Which excitation classes a density-matrix bound needs: CCl⁺ at 3.1 Å, (10e, 8o)

The bond is stretched from 1.54 to 3.1 Å. H is the Coulomb Hamiltonian of 10 electrons in the 8 natural orbitals of a ¹A₁ CASSCF/cc-pVTZ solution, with 6 inner orbitals (4 a₁, 1 b₁, 1 b₂) kept full. This finite model is defined by its integrals in double precision, and its lower bounds say nothing about the continuum.

Orbitals (C2v labels; main atomic weights):
1 (a₁): Cl 3sσ
2 (b₂): Cl 3pπ
3 (a₁): Cl 3pσ
4 (a₁): C 2sσ
5 (b₁): π; Cl 3p 63%, C 2p 37%
6 (b₁): π*; C 2p 62%, Cl 3p 37%
7 (a₁): C 2pσ
8 (b₂): C 2pπ

The determinant Φ with occupations |22222000⟩ lies at −496.5520 hartree. E is H's lowest singlet eigenvalue, in millihartree (mEh) from there, and −E will be called the correlation energy. If operators are sorted by whether each index is filled or empty in Φ, which classes tighten the lower bound?

Energy bounds are rounded outwards (lower ones down, upper ones up). The gaps and percentages that follow come from the printed numbers.

⟨H⟩ is linear in the one- and two-electron density matrices (the moments), so its minimum under conditions that every state obeys is a lower bound, here certified in interval arithmetic. The minimizing moments are called the optimum. With annihilators a, occupations n = a†a and their total N, ⟨B†B⟩ ≥ 0 for any linear combination B of monomials aa (D), a†a† (Q) or a†a (G). For aaa (T1) or a†aa (T2), the three-electron terms cancel in ⟨B†B + BB†⟩ ≥ 0. The moments are spin-invariant, and obey the sum rules ⟨X(N − 10)⟩ = ⟨XS_z⟩ = 0 for X = 1 or a†a.

Full CI (328 ¹A₁ functions) gives a state Ψ with the leading weights |22222000⟩ 0.513, |22220200⟩ 0.355, |22221100⟩ 0.045, |22121110⟩ 0.017, |22202002⟩ 0.013, |22202020⟩ 0.011 and occupations 2.000, 1.990, 1.966, 1.907, 1.172, 0.830, 0.076, 0.058. With such a weight, Φ may lie well above the Hartree–Fock determinant, which would make relative gaps look smaller. Another singlet lies only about 7.0 mEh higher, so an optimum may resemble a mixture of states more than Ψ. Ψ proves E ≤ −276.40 and is numerically exact, so a lower bound's gap to that is its own slack. DQG gives E ≥ −302.0 in 0.1 s, a gap of 25.6 mEh, or 9.3% of the correlation energy.

Write o for an annihilator on the filled orbitals 1, 2, 3, 4 and 5, and v for one on the empty 6, 7 and 8. The column Φ has ⟨B†B⟩, or ⟨B†B + BB†⟩, in Φ for a monomial B on distinct spin orbitals. Moments are uncertified. Barring one class of monomials from the B of DQG gives:
class | monomials | Φ | E ≥ without it | factor on the gap
oo (D) | C(10,2) = 45 | 1 | −304.9 | ×1.11
ov (D) | 10×6 = 60 | 0 | −304.8 | ×1.11
vv (D) | C(6,2) = 15 | 0 | −310.4 | ×1.33
o†o† (Q) | C(10,2) = 45 | 0 | −387.5 | ×4.34
o†v† (Q) | 10×6 = 60 | 0 | −350.4 | ×2.89
v†v† (Q) | C(6,2) = 15 | 1 | −338.3 | ×2.42
o†o (G) | 10×10 = 100 | 0 | −1055 | ×30.4
o†v (G) | 10×6 = 60 | 0 | −779 | ×19.6
v†o (G) | 6×10 = 60 | 1 | −665 | ×15.2
v†v (G) | 6×6 = 36 | 0 | −854 | ×22.6

Without vv, the optimum violates D, for example on orbitals 7 [C 2pσ] and 8 [C 2pπ]. Take B₁ = a₇↓a₇↑ and B₂ = a₈↓a₈↑.
rounded mean of | Ψ | optimum
B₁†B₁ = n₇↑n₇↓ | 0.022 | 0.021
B₂†B₂ = n₈↑n₈↓ | 0.024 | −0.011
B₁†B₂ = a†₇↑a†₇↓a₈↓a₈↑ | 0.022 | −0.116
The last column's −0.011 for B₂ is already impossible, and the cross term makes it worse. For B = B₁ + B₂, ⟨B†B⟩ = 0.021 − 0.011 − 2×0.116 = −0.222, against 0.090 in Ψ.

Without o†o†, the optimum violates Q, for example on orbital 2 [Cl 3pπ]. For B = a†₂↑a†₂↓, B†B = (1−n₂↑)(1−n₂↓) = 1 − n₂↑ − n₂↓ + n₂↑n₂↓ has the rounded mean 0.000 in Ψ, but −0.084 in that optimum.

Without o†o, the optimum violates G, for example on orbitals 4 [C 2sσ], 5 [π] and 6 [π*]. Take B₁ = a†₄↑a₆↓ and B₂ = a†₄↑a₅↓.
rounded mean of | Ψ | optimum
B₁†B₁ = (1−n₄↑)n₆↓ = n₆↓ − n₄↑n₆↓ | 0.021 | 0.020
B₂†B₂ = (1−n₄↑)n₅↓ = n₅↓ − n₄↑n₅↓ | 0.027 | −0.052
B₁†B₂ = (1 − n₄↑)a†₆↓a₅↓ | 0.000 | 0.202
The last column's −0.052 for B₂ is already impossible, and the cross term makes it worse. For B = B₁ − B₂, ⟨B†B⟩ = 0.020 − 0.052 − 2×0.202 = −0.436, against 0.048 in Ψ.

Now add one three-index class to DQG. An eigenvalue is the least value of a condition's mean square over B with coefficients of norm 1, here at the DQG optimum (– if above −10⁻⁵).
class | monomials | Φ | eigenvalue | E ≥ | gap closed
ooo (T1) | C(10,3) = 120 | 1 | – | −302.0 | 0%
oov (T1) | C(10,2)×6 = 270 | 0 | −0.0087 | −301.9 | 0.4%
ovv (T1) | 10×C(6,2) = 150 | 0 | −0.012 | −301.9 | 0.4%
vvv (T1) | C(6,3) = 20 | 1 | – | −302.0 | 0%
o†oo (T2) | 10×C(10,2) = 450 | 0 | −0.0095 | −301.0 | 3.9%
o†ov (T2) | 10×10×6 = 600 | 0 | −0.020 | −300.1 | 7.4%
o†vv (T2) | 10×C(6,2) = 150 | 1 | – | −302.0 | 0%
v†oo (T2) | 6×C(10,2) = 270 | 1 | – | −302.0 | 0%
v†ov (T2) | 6×10×6 = 360 | 0 | −0.015 | −301.8 | 0.8%
v†vv (T2) | 6×C(6,2) = 90 | 0 | – | −302.0 | 0%

Within o†ov, the DQG optimum violates T2, for example on orbitals 3 [Cl 3pσ], 5 [π] and 7 [C 2pσ]. For B = a†₅↓a₇↑a₃↑ (braces are anticommutators), {B†, B} = n₃↑(1−n₅↓)n₇↑ + (1−n₃↑)n₅↓(1−n₇↑) = n₅↓ − n₃↑n₅↓ + n₃↑n₇↑ − n₅↓n₇↑ has the mean 0.010 in Ψ, but −0.004 in that optimum. Alone, this inequality gains next to nothing.

Two classes in the same B also bring their cross terms. The best six of the 21 pairs within T1 or T2:
pair | their separate shares | E ≥ | gap closed
o†oo with o†ov | 3.9% and 7.4% | −295.04 | 27%
o†ov with v†ov | 7.4% and 0.8% | −298.3 | 14%
oov with ovv | 0.4% and 0.4% | −299.7 | 9.0%
o†ov with v†oo | 7.4% and 0% | −299.8 | 8.6%
o†ov with v†vv | 7.4% and 0% | −299.8 | 8.6%
o†ov with o†vv | 7.4% and 0% | −299.9 | 8.2%

Across o†oo and o†ov, the DQG optimum violates T2, for example on orbitals 4 [C 2sσ], 5 [π] and 6 [π*]. Take B₁ = a†₄↓a₅↓a₄↑ and B₂ = a†₄↓a₆↓a₄↑.
rounded mean of | Ψ | DQG
{B₁†, B₁} = n₄↑(1−n₄↓)n₅↓ + (1−n₄↑)n₄↓(1−n₅↓) = n₄↓ − n₄↑n₄↓ + n₄↑n₅↓ − n₄↓n₅↓ | 0.001 | 0.006
{B₂†, B₂} = n₄↑(1−n₄↓)n₆↓ + (1−n₄↑)n₄↓(1−n₆↓) | 0.001 | 0.006
{B₁†, B₂} = [n₄↑(1−n₄↓) − (1−n₄↑)n₄↓]a†₅↓a₆↓ = (n₄↑ − n₄↓)a†₅↓a₆↓ | 0.000 | −0.018
In the last column the cross term's size exceeds the Cauchy–Schwarz limit √(0.006×0.006) = 0.006. For B = B₁ + B₂, ⟨B†B + BB†⟩ = 0.006 + 0.006 − 2×0.018 = −0.024, against 0.002 in Ψ. Alone, this 2×2 block gives E ≥ −301.2, closing 3.1% of the gap.

Across o†ov and v†ov, the DQG optimum violates T2, for example on orbitals 4 [C 2sσ], 5 [π] and 6 [π*]. Take B₁ = a†₆↓a₆↑a₅↑ and B₂ = a†₄↓a₆↑a₄↑.
rounded mean of | Ψ | DQG
{B₁†, B₁} = n₅↑n₆↑(1−n₆↓) + (1−n₅↑)(1−n₆↑)n₆↓ = n₆↓ + n₅↑n₆↑ − n₅↑n₆↓ − n₆↑n₆↓ | 0.0019 | 0.0327
{B₂†, B₂} = n₄↑(1−n₄↓)n₆↑ + (1−n₄↑)n₄↓(1−n₆↑) | 0.0005 | 0.0058
{B₁†, B₂} = [n₆↑ + (1−n₆↑)]a†₄↓a†₅↑a₆↓a₄↑ = a†₄↓a†₅↑a₆↓a₄↑ | 0.0000 | 0.0181
In the last column the cross term's size exceeds the Cauchy–Schwarz limit √(0.0327×0.0058) = 0.0138. For B = B₁ − 2B₂, ⟨B†B + BB†⟩ = 0.0327 + 4×0.0058 − 4×0.0181 = −0.0165, against 0.0039 in Ψ. Alone, this 2×2 block gains next to nothing.

From the best pair, classes are added according to the eigenvalue that they expose at the last optimum.
added | eigenvalue | spin-adapted operators | E ≥ | gap over −E | DQG gap closed | seconds
o†oo, o†ov | −0.037 | 400 | −295.04 | 6.7% | 27% | 0.4
v†oo | −0.018 | 505 | −294.47 | 6.5% | 29% | 0.7
v†ov | −0.017 | 640 | −292.34 | 5.8% | 38% | 1
o†vv | −0.0097 | 700 | −289.86 | 4.9% | 47% | 1.1
v†vv | −0.0042 | 736 | −289.27 | 4.7% | 50% | 1.2
ooo, oov, ovv, vvv | not calculated | 960 | −289.20 | 4.6% | 50% | 1.3

With 42% of the operators, o†oo and o†ov bring 54% of what all of T1 and T2 bring.